Band minimum with Raman-type spin–orbit coupling, in a rectangular lattice with plane group p2mg

A spin-½ particle in the infinite plane has H = p² + 0.6 p₁σy + 0.05 σz + V, where p₁ and p₂ are the components of −i∇ along ∇x and across it (on the side of ∇y), and

V = 0.6 C₁ − 0.5 C₂
C₁ = cos y
C₂ = sin x sin 2y

The coordinates are the phases bᵢ·r of the cell's reciprocal basis, so ∇² = ∂x² + 1.5∂y², with energies in units of ħ²b₁²/2m. Reciprocal vectors G = (h, j) have integer entries, and |G|² = h² + 1.5j². Bound its least energy E₁ over all Bloch vectors.

Bounds are rounded outwards (lower ones down, upper ones up), and squared distances are rounded up. Percentages come from the printed numbers.

Term by term V ≥ −(0.6×1 + 0.5×1) = −1.1, and subdividing the cell proves V ≥ v = −0.962. First bound E₀, the least energy of p² + V, whose eigenfunction is positive and so fully symmetric.

function | t = p² | mean square
f₁ = 1 | 0 | 1
f₂ = cos y | 1.5 | 1/2
f₃ = sin x sin y | 2.5 | 1/4
f₄ = cos 2y | 6 | 1/2
f₅ = sin x sin 2y | 7 | 1/4
f₆ = sin x sin 3y | 14.5 | 1/4

C₁f₁ = f₂
C₂f₁ = f₅
Vf₁ = 0.6 f₂ − 0.5 f₅
C₁f₂ = (1/2) f₁ + (1/2) f₄
C₂f₂ = (1/2) f₃ + (1/2) f₆
Vf₂ = 0.3 f₁ − 0.25 f₃ + 0.3 f₄ − 0.25 f₆

Orthogonal to f₁ and f₂, p² + V ≥ t + v ≥ 2.5 − 0.962 = 1.538. So E = −0.124 is a lower bound if the Schur complement of p² + V − E on f₁ and f₂ is nonnegative. Each other function lowers that by at most the product of its couplings over t + v − E, which leaves [[a, b], [b, c]], with
a = 0.124 − 0.0625/6.162 ≥ 0.1138
c = 0.812 − 0.015625/1.662 − 0.045/5.162 − 0.015625/13.662 ≥ 0.7927
b = 0.3
As a > 0 and ac ≥ b², E₀ ≥ −0.124. From above, f₁ + u f₂ has energy (0.6 u + 0.75 u²)/(1 + 0.5 u²), and u = −0.37 gives E₀ ≤ −0.111. More functions give −0.12226 ≤ E₀ ≤ −0.12225.

Without V the least energy is min [p² − √(0.36 p² + 0.0025)] = −349/3600, so E₁ ≥ −1.0590. Multiplying the minimizing spinor plane wave by that eigenfunction gives E₁ ≤ E₀ − 349/3600 ≤ −0.2191. Completing squares, H = (p₁ + 0.3σy)² + p₂² − 0.09 + 0.05σz + V. A gauge field, even a matrix one, can't bring the kinetic energy below that of the spinor's modulus, so this diamagnetic inequality gives E₁ ≥ E₀ − 0.09 − 0.05 ≥ −0.2623. Or give a share s of p² to the spin terms and the rest to V, and add the two parts' least energies. These rows include the best of s = 0.1, 0.2, …, 0.9:

s | spin part ≥ | lattice part ≥ | E₁ ≥
0.3 | −0.3021 | −0.1668 | −0.4689
0.5 | −0.1835 | −0.2173 | −0.4008
0.7 | −0.1335 | −0.3041 | −0.4376

V's symmetries, with the spin turned to match and time reversed for each reflection, leave 1/4 of the zone, a quadrilateral with corners Γ = (0, 0), X = (1/2, 0), Y = (0, 1/2) and S = (1/2, 1/2). Keep 82 spinor waves, and use H ≥ p² − 0.6 |p| − 1.012 on the rest, with |p| ≥ |G| − max |k|, in a Schur complement at energy 0.7, to get a lower matrix. Cut the domain into cells, and let μ be the lower matrix's least eigenvalue at k, which is at most the lowest band there. For any point c, μ − |k − c|² is concave in k, so its least value at the corners bounds the whole cell. With rounded entries, eight triangles give E₁ ≥ −0.2221:

corners | μ there | c | squared distance to c | least difference
Γ, Y, (1/4, 1/4) | −0.1724, −0.0136, −0.1531 | (0.06, 0.14) | 0.0330, 0.1980, 0.0543 | −0.2116
Γ, (1/4, 0), (1/8, 1/8) | −0.1724, −0.2179, −0.1797 | (0.22, 0) | 0.0484, 0.0009, 0.0325 | −0.2208
(1/8, 1/8), (1/4, 0), (1/4, 1/4) | −0.1797, −0.2179, −0.1531 | (0.25, 0.04) | 0.0265, 0.0024, 0.0662 | −0.2203
(1/4, 0), (3/8, 1/8), (1/4, 1/8) | −0.2179, −0.1950, −0.2008 | (0.28, 0.03) | 0.0023, 0.0226, 0.0145 | −0.2202
(1/4, 0), X, (3/8, 1/8) | −0.2179, −0.1766, −0.1950 | (0.29, 0.01) | 0.0018, 0.0443, 0.0271 | −0.2221
(1/4, 1/8), (3/8, 1/8), (1/4, 1/4) | −0.2008, −0.1950, −0.1531 | (0.29, 0.12) | 0.0017, 0.0073, 0.0270 | −0.2025
(1/4, 1/4), Y, S | −0.1531, −0.0136, −0.0179 | (0.25, 0.28) | 0.0014, 0.1351, 0.1351 | −0.1545
(1/4, 1/4), X, S | −0.1531, −0.1766, −0.0179 | (0.45, 0.14) | 0.0582, 0.0319, 0.1969 | −0.2148

Ritz's value at about (0.289, 0), found by the bisection below, gives E₁ ≤ −0.219206. The slack is the distance to the best upper bound, as a share of E₀ − E₁ ≈ 0.0970. Now bisect the worst cell repeatedly, each half keeping its parent's bound if that is better. Here the corner values and distances aren't rounded.

method | E₁ ≥ | slack | time
diamagnetic | −0.2623 | 44% | –
sharing, s = 0.5 | −0.4008 | 187% | –
two triangles | −0.2682 | 51% | 14 ms
eight triangles | −0.22013 | 0.95% | 77 ms
30 triangles | −0.219214 | 0.0082% | 0.3 s

So −0.219214 ≤ E₁ ≤ −0.219206. At Γ the band is at least −0.1724, so the minimum isn't there. The spin terms gain between 1.00 and 1.01 times what they do without V. At other couplings:

spin–orbit terms times | E₀ − E₁ | without V | a near-best k
0.5 | [0.0500, 0.0501] | 0.0500 | (0, 0)
1 | [0.0969, 0.0970] | 0.0969 | (0.29, 0)
1.5 | [0.2055, 0.2056] | 0.2056 | (0.45, 0)